Six strictly correlated electrons in a row of three Gaussian dots

On a continuous line, the density ρ is a sum of normalized peaks, with weights 2 for exp(−0.25x²), 3 for exp(−0.25(x − 3)²) and 1 for exp(−0.5(x − 6)²). Pairs at distance d repel with w = 1/(d + 1). V is the least mean repulsion of any plan, a joint distribution of the six positions with density ρ.

Bounds on the repulsion are rounded outwards (lower ones down, upper ones up). Gaps come from the printed numbers.

Let N(x) be the mean number to the left of x. For falling, convex w, Seidl's plan is optimal (Colombo, De Pascale and Di Marino): draw t uniformly from (0, 1), and put the electrons where N(x) = t, t + 1, t + 2, t + 3, t + 4 and t + 5. It keeps the count in every interval as steady as whole numbers allow. Here the electrons' territories meet at x = −0.08, 1.32, 2.49, 3.61 and 5.14.

To bound its energy, cut t into K equal slices. Since w is convex, a pair's mean repulsion in a slice is at least w at its mean distance (Jensen), and at most the chord of w there, drawn across all distances that the positions' ranges allow (w at the least, if they are unbounded). For K = 5, with the chords from unrounded positions:
t | ranges of the positions | mean positions | repulsion ≥ | ≤
0 to 0.2 | −∞ to −1.82, −0.08 to 0.22, 1.32 to 1.57, 2.49 to 2.71, 3.61 to 3.87, 5.14 to 5.51 | −2.484, 0.074, 1.444, 2.600, 3.738, 5.327 | 4.074 | 4.282
0.2 to 0.4 | −1.82 to −1.20, 0.22 to 0.51, 1.57 to 1.81, 2.71 to 2.93, 3.87 to 4.14, 5.51 to 5.90 | −1.48, 0.37, 1.69, 2.82, 4.00, 5.71 | 4.205 | 4.249
0.4 to 0.6 | −1.20 to −0.77, 0.51 to 0.79, 1.81 to 2.04, 2.93 to 3.15, 4.14 to 4.45, 5.90 to 6.33 | −0.975, 0.651, 1.928, 3.036, 4.293, 6.108 | 4.233 | 4.275
0.6 to 0.8 | −0.77 to −0.40, 0.79 to 1.06, 2.04 to 2.27, 3.15 to 3.37, 4.45 to 4.78, 6.33 to 6.88 | −0.580, 0.924, 2.157, 3.260, 4.613, 6.583 | 4.210 | 4.254
0.8 to 1 | −0.40 to −0.08, 1.06 to 1.32, 2.27 to 2.49, 3.37 to 3.61, 4.78 to 5.14, 6.88 to ∞ | −0.2382, 1.1886, 2.3805, 3.4918, 4.9606, 7.4203 | 4.098 | 4.283

Averaging over the slices, with the last upper bound standing for V in gap/V:
K | V ≥ | V ≤ | gap/V | time
1 | 4.14 | 6.83 | 65% | 0.02 s
2 | 4.15 | 4.73 | 14% | 0.02 s
5 | 4.1640 | 4.2686 | 2.5% | 0.05 s
20 | 4.1673 | 4.1782 | 0.26% | 0.2 s
100 | 4.16780 | 4.16890 | 0.026% | 0.8 s
500 | 4.167850 | 4.167993 | 0.0034% | 4 s

The dual certificate is the Kantorovich potential u, whose slope at x is the leftward force from the other electrons when one is at x. With u(−∞) = 0, uncertified and from unrounded positions:
x | ρ | N(x) | the others | u′ | u
−3 | 0.060 | 0.034 | 0.0, 1.4, 2.5, 3.7, 5.2 | 0.15 | 0.84
−2 | 0.21 | 0.158 | 0.2, 1.5, 2.7, 3.8, 5.4 | 0.22 | 1.02
−1 | 0.45 | 0.487 | 0.6, 1.9, 3.0, 4.3, 6.1 | 0.29 | 1.27
0 | 0.65 | 1.051 | −2.8, 1.4, 2.5, 3.7, 5.2 | 0.26 | 1.58
1 | 0.75 | 1.756 | −0.5, 2.2, 3.3, 4.7, 6.7 | 0.20 | 1.80
2 | 0.87 | 2.562 | −0.8, 0.7, 3.1, 4.4, 6.2 | 0.09 | 1.94
3 | 0.91 | 3.467 | −1.0, 0.6, 1.9, 4.2, 6.0 | −0.09 | 1.94
4 | 0.72 | 4.299 | −1.5, 0.4, 1.7, 2.8, 5.7 | −0.23 | 1.77
5 | 0.55 | 4.922 | −0.2, 1.2, 2.4, 3.5, 7.4 | −0.22 | 1.54
6 | 0.49 | 5.449 | −1.1, 0.6, 1.9, 3.0, 4.2 | −0.27 | 1.26
7 | 0.26 | 5.834 | −0.3, 1.1, 2.3, 3.4, 4.8 | −0.21 | 1.02
8 | 0.056 | 5.977 | −0.1, 1.3, 2.5, 3.6, 5.1 | −0.15 | 0.84

Moving the peaks, with their shapes fixed (K = 200):
centres | V ≥ | V ≤
0, 1.5, 3 | 5.34853 | 5.34917
0, 2.25, 4.5 | 4.72205 | 4.72258
0, 4.5, 9 | 3.35981 | 3.36016
0, 6, 12 | 2.88269 | 2.88299